Magnetization steps of spins 1/2 on a polyhedron of 10 triangles and 3 quadrilaterals

All 10 sites have spin s = 1/2. H = Σ J Sᵢ·Sⱼ over 21 bonds:
J = 1 on the path 1–2–…–10, 1–3, 1–6, 2–5, 4–6, 4–7, 4–8, 5–8, 5–10, 6–10, 7–9, 7–10, 8–10
Bound the lowest energy E(S) of each total spin. With M the total Sᶻ, which M are provably the ground state's in H − hM?

Bounds on E(S) are rounded outwards (lower ones down, upper ones up), and the largest ε is rounded up. Gaps, steps and percentages come from the printed numbers.

The polarized state has E(5) = 21×0.25 = 5.25. A magnon Σ uᵢS⁻ᵢ lowers this by ε if εuᵢ = Σⱼ J sⱼ(uᵢ − uⱼ). Here Σⱼ J sⱼ is 1.5 on {1,2,3,9} and 2.5 on {4…8,10}, which leads to ε(ε³ − 5ε² + 7ε − 5/2)(ε³ − 8ε² + (41/2)ε − 67/4)² = 0. The largest ε is the top root of ε³ − 8ε² + (41/2)ε − 67/4, just under 3.5851 (2-fold). Magnons are bosons whose hard cores and SᶻSᶻ repulsion (J > 0) only raise the energy, so E(5 − k) ≥ 5.25 − 3.5851k, and ε is the saturation field.

For S = 2, split H − M into solvable pieces, whose minima add up to a lower bound. S(A) sums the spins on the sites A, and a ⊗ b → c gives the sizes of two spins and of their sum. M′ is a piece's own M:
  S₁·S₆ − M′ is least at 1/2 ⊗ 1/2 → 0: −0.75 − 1×0 = −0.75; likewise S₂·S₅ and S₃·S₄
  0.5 S(1,2,3)² is least at spin 1/2: 0.5×0.75 = 0.375
  0.5 S(4,5,8)² is least at spin 1/2: 0.5×0.75 = 0.375; likewise S(4,6,7)² and S(5,6,10)²
  0.5 S(7,8,9,10)² − M′ is least at spin 0: 0.5×0 − 1×0 = 0
The pieces' fields total 1 on every site. Subtract the squares' s(s+1) terms, 6. The sum is −3×0.75 + 0.375 + 3×0.375 − 6 = −6.75, so at M = S, E(S) ≥ −6.75 + S.

A moment bound minimizes ⟨H⟩ requiring only ⟨O†O⟩ ≥ 0 for spin polynomials O of a given degree (at degree 3, scalars and vectors on connected sites), and that S² acts as S(S+1) in the moments used. From degree 2 it also uses two facts about a sector's lowest state: ⟨[H, Sᵢ·Sⱼ×Sₖ]⟩ = 0, and ⟨[O, [H, O]]⟩ ≥ 0 for O = Σ c Sᵢ·Sⱼ. At S = 2 the sizes are 12 (<0.1 s), 132 (0.1 s) and 562 (0.6 s) moments. Certified bounds on E(S), with the pieces retuned for each S:
S | multiplets | magnons ≥ | pieces ≥ | degree 1 ≥ | degree 2 ≥ | degree 3 ≥ | trial ≤
4 | 9 | 1.664 | 1.375 | −2.582 | 1.644 | 1.664 | 1.665
3 | 35 | −1.921 | −2.250 | −4.998 | −1.168 | −1.079 | −1.063
2 | 75 | −5.506 | −4.750 | −6.744 | −3.252 | −3.160 | −3.141
1 | 90 | −9.091 | −5.750 | −7.833 | −4.570 | −4.433 | −4.361
0 | 42 | −12.676 | −6.750 | −8.198 | −5.064 | −4.984 | −4.980

Relative to the spectrum's width, about 5.25 + 4.98 = 10.23, the worst gaps to the trial energies are 75% for magnons (at S = 0), 17% for pieces (at S = 0), 42% for degree 1 (at S = 4), 2.0% for degree 2 (at S = 1) and 0.70% for degree 3 (at S = 1).

M = S is lowest wherever its trial energy − hS is below the lower bound − hS′ of every other spin S′. That proves these steps below saturation:
  M = 0 between h = 0 and −4.433 + 4.98 = 0.547
  M = 1 between h = −4.361 + 4.984 = 0.623 and −3.16 + 4.361 = 1.201
  M = 2 between h = −3.141 + 4.433 = 1.292 and −1.079 + 3.141 = 2.062
  M = 3 between h = −1.063 + 3.16 = 2.097 and 1.664 + 1.063 = 2.727
  M = 4 between h = 1.665 + 1.079 = 2.744 and 5.25 − 1.665 = 3.585
The widest of these, at 4/5 of the full M, spans 23% of the saturation field.